A ground-state mean from energy bounds: an Ising model with transverse fields on some sites on a triangle

Each site has a spin ½ with Pauli matrices X, Y, Z, and a string is a product of these. Enclose ⟨O⟩ in any ground state, for
  (a) H = −Z₁Z₂ − Z₁Z₃ − Z₂Z₃ − 2X₁ − 2X₃
    O = X₁ + X₃
  (b) H = −2Z₁Z₂ − Z₁Z₃ − Z₂Z₃ − 2X₁ − X₂
    O = Z₁Z₂ + Z₁Z₃ + Z₂Z₃
  (c) H = −3Z₁Z₂ − 3Z₁Z₃ − 3Z₂Z₃ − X₁ − 2X₂
    O = X₁ + X₂

Bounds are rounded outwards (lower ones down, upper ones up). Percentages come from the rounded numbers as printed.

(a) For an upper bound, take the state (unnormalized, with Z = 1 on ↑):
  7|↑↑↑⟩ + 3|↑↑↓⟩ + 3|↓↑↑⟩ + 2|↓↑↓⟩ on sites 1, 2 and 3, with ⟨X₁⟩ = ⟨X₃⟩ = 54/71, ⟨Z₁Z₂⟩ = ⟨Z₂Z₃⟩ = 45/71, ⟨Z₁Z₃⟩ = 35/71
This gives ⟨H⟩ = −45/71 − 35/71 − 45/71 − 2·(54/71) − 2·(54/71) = −341/71 ≤ −4.8028.

If K = H + λO has ⟨K⟩ ≥ L in every state, then in a ground state λ⟨O⟩ is at least L minus the trial energy.

For λ = 1, K = −Z₁Z₂ − Z₁Z₃ − Z₂Z₃ − X₁ − X₃. On any set of mutually anticommuting strings P, Σ⟨P⟩² ≤ 1, because the operator Σ⟨P⟩P has the mean Σ⟨P⟩² and squares to that same number. These inequalities can be added with weights. The weighted sets
  2 × {Z₁Z₂, X₁}
  1 × {Z₁Z₃, X₁}
  1 × {Z₁Z₃, X₃}
  2 × {Z₂Z₃, X₃}
add up to 2⟨Z₁Z₂⟩² + 2⟨Z₁Z₃⟩² + 2⟨Z₂Z₃⟩² + 3⟨X₁⟩² + 3⟨X₃⟩² ≤ 6. By Cauchy–Schwarz, with each squared coupling divided by its coefficient in that sum,
  ⟨K⟩² ≤ 6·(1/2 + 1/2 + 1/2 + 1/3 + 1/3) = 13,
so ⟨O⟩ ≥ (−√13 + 4.8028) ≥ 1.197.

For λ = −2, K = −Z₁Z₂ − Z₁Z₃ − Z₂Z₃ − 4X₁ − 4X₃. The weighted sets
  2 × {Z₁Z₂, X₁}
  1 × {Z₁Z₃, X₁}
  1 × {Z₁Z₃, X₃}
  2 × {Z₂Z₃, X₃}
add up to 2⟨Z₁Z₂⟩² + 2⟨Z₁Z₃⟩² + 2⟨Z₂Z₃⟩² + 3⟨X₁⟩² + 3⟨X₃⟩² ≤ 6. By Cauchy–Schwarz,
  ⟨K⟩² ≤ 6·(1/2 + 1/2 + 1/2 + 16/3 + 16/3) = 73,
so ⟨O⟩ ≤ (√73 − 4.8028)/2 ≤ 1.871.

Hence 1.197 ≤ ⟨O⟩ ≤ 1.871, which is 17% of [−2, 2]. Numerically (uncertified) ⟨O⟩ ≈ 1.574.

(b) For an upper bound, take the state:
  6|↑↑↑⟩ + |↑↓↑⟩ + 2|↓↑↑⟩ + |↓↓↑⟩ on sites 1, 2 and 3, with ⟨X₁⟩ = 13/21, ⟨X₂⟩ = 8/21, ⟨Z₁Z₂⟩ = ⟨Z₁Z₃⟩ = 16/21, ⟨Z₂Z₃⟩ = 19/21
This gives ⟨H⟩ = −2·(16/21) − 16/21 − 19/21 − 2·(13/21) − 8/21 = −101/21 ≤ −4.8095.

For λ = 1/2, K = −(3/2)Z₁Z₂ − (1/2)Z₁Z₃ − (1/2)Z₂Z₃ − 2X₁ − X₂. The weighted sets
  7 × {Z₁Z₂, X₁}
  2 × {Z₁Z₂, X₂}
  3 × {Z₁Z₃, X₁}
  3 × {Z₂Z₃, X₂}
add up to 9⟨Z₁Z₂⟩² + 3⟨Z₁Z₃⟩² + 3⟨Z₂Z₃⟩² + 10⟨X₁⟩² + 5⟨X₂⟩² ≤ 15. By Cauchy–Schwarz,
  ⟨K⟩² ≤ 15·((9/4)/9 + (1/4)/3 + (1/4)/3 + 4/10 + 1/5) = 61/4,
so ⟨O⟩ ≥ (−√(61/4) + 4.8095)/(1/2) ≥ 1.808.

For λ = −3/2, K = −(7/2)Z₁Z₂ − (5/2)Z₁Z₃ − (5/2)Z₂Z₃ − 2X₁ − X₂. The weighted sets
  4 × {Z₁Z₂, X₁}
  3 × {Z₁Z₃, X₁}
  3 × {Z₂Z₃, X₂}
add up to 4⟨Z₁Z₂⟩² + 3⟨Z₁Z₃⟩² + 3⟨Z₂Z₃⟩² + 7⟨X₁⟩² + 3⟨X₂⟩² ≤ 10. By Cauchy–Schwarz,
  ⟨K⟩² ≤ 10·((49/4)/4 + (25/4)/3 + (25/4)/3 + 4/7 + 1/3) = 4555/56,
so ⟨O⟩ ≤ (√(4555/56) − 4.8095)/(3/2) ≤ 2.807.

Hence 1.808 ≤ ⟨O⟩ ≤ 2.807, which is 17% of [−3, 3]. Numerically ⟨O⟩ ≈ 2.463.

(c) For an upper bound, start from the uniform mixture with Z₁Z₂ = Z₁Z₃ = 1. With c = cos θ and s = sin θ, U = exp(iθG/2) has U†PU = cP + i·sPG if P anticommutes with G. Apply U in turn for
  G = Z₁Y₂, c₁ = 24/25, s₁ = −7/25
  G = Y₁Z₃, c₂ = 40/41, s₂ = −9/41
Only products of the fixed strings have nonzero means in the starting state, so ⟨Z₁Z₂⟩ = c₁c₂ = 192/205, ⟨Z₁Z₃⟩ = c₂ = 40/41, ⟨Z₂Z₃⟩ = c₁ = 24/25, ⟨X₁⟩ = −s₂ = 9/41, ⟨X₂⟩ = −s₁ = 7/25. This gives ⟨H⟩ = −3·(192/205) − 3·(40/41) − 3·(24/25) − 9/41 − 2·(7/25) = −9631/1025 ≤ −9.3960.

For λ = 1/2, K = −3Z₁Z₂ − 3Z₁Z₃ − 3Z₂Z₃ − (1/2)X₁ − (3/2)X₂. The weighted sets
  1 × {Z₁Z₂, X₂}
  1 × {Z₁Z₃, X₁}
  1 × {Z₂Z₃, X₂}
add up to ⟨Z₁Z₂⟩² + ⟨Z₁Z₃⟩² + ⟨Z₂Z₃⟩² + ⟨X₁⟩² + 2⟨X₂⟩² ≤ 3. By Cauchy–Schwarz,
  ⟨K⟩² ≤ 3·(9 + 9 + 9 + (1/4)/1 + (9/4)/2) = 681/8,
so ⟨O⟩ ≥ (−√(681/8) + 9.396)/(1/2) ≥ 0.339.

For λ = −1, K = −3Z₁Z₂ − 3Z₁Z₃ − 3Z₂Z₃ − 2X₁ − 3X₂. The weighted sets
  1 × {Z₁Z₂, X₁}
  3 × {Z₁Z₂, X₂}
  4 × {Z₁Z₃, X₁}
  4 × {Z₂Z₃, X₂}
add up to 4⟨Z₁Z₂⟩² + 4⟨Z₁Z₃⟩² + 4⟨Z₂Z₃⟩² + 5⟨X₁⟩² + 7⟨X₂⟩² ≤ 12. By Cauchy–Schwarz,
  ⟨K⟩² ≤ 12·(9/4 + 9/4 + 9/4 + 4/5 + 9/7) = 3711/35,
so ⟨O⟩ ≤ (√(3711/35) − 9.396) ≤ 0.902.

Hence 0.339 ≤ ⟨O⟩ ≤ 0.902, which is 14% of [−2, 2]. Numerically ⟨O⟩ ≈ 0.493.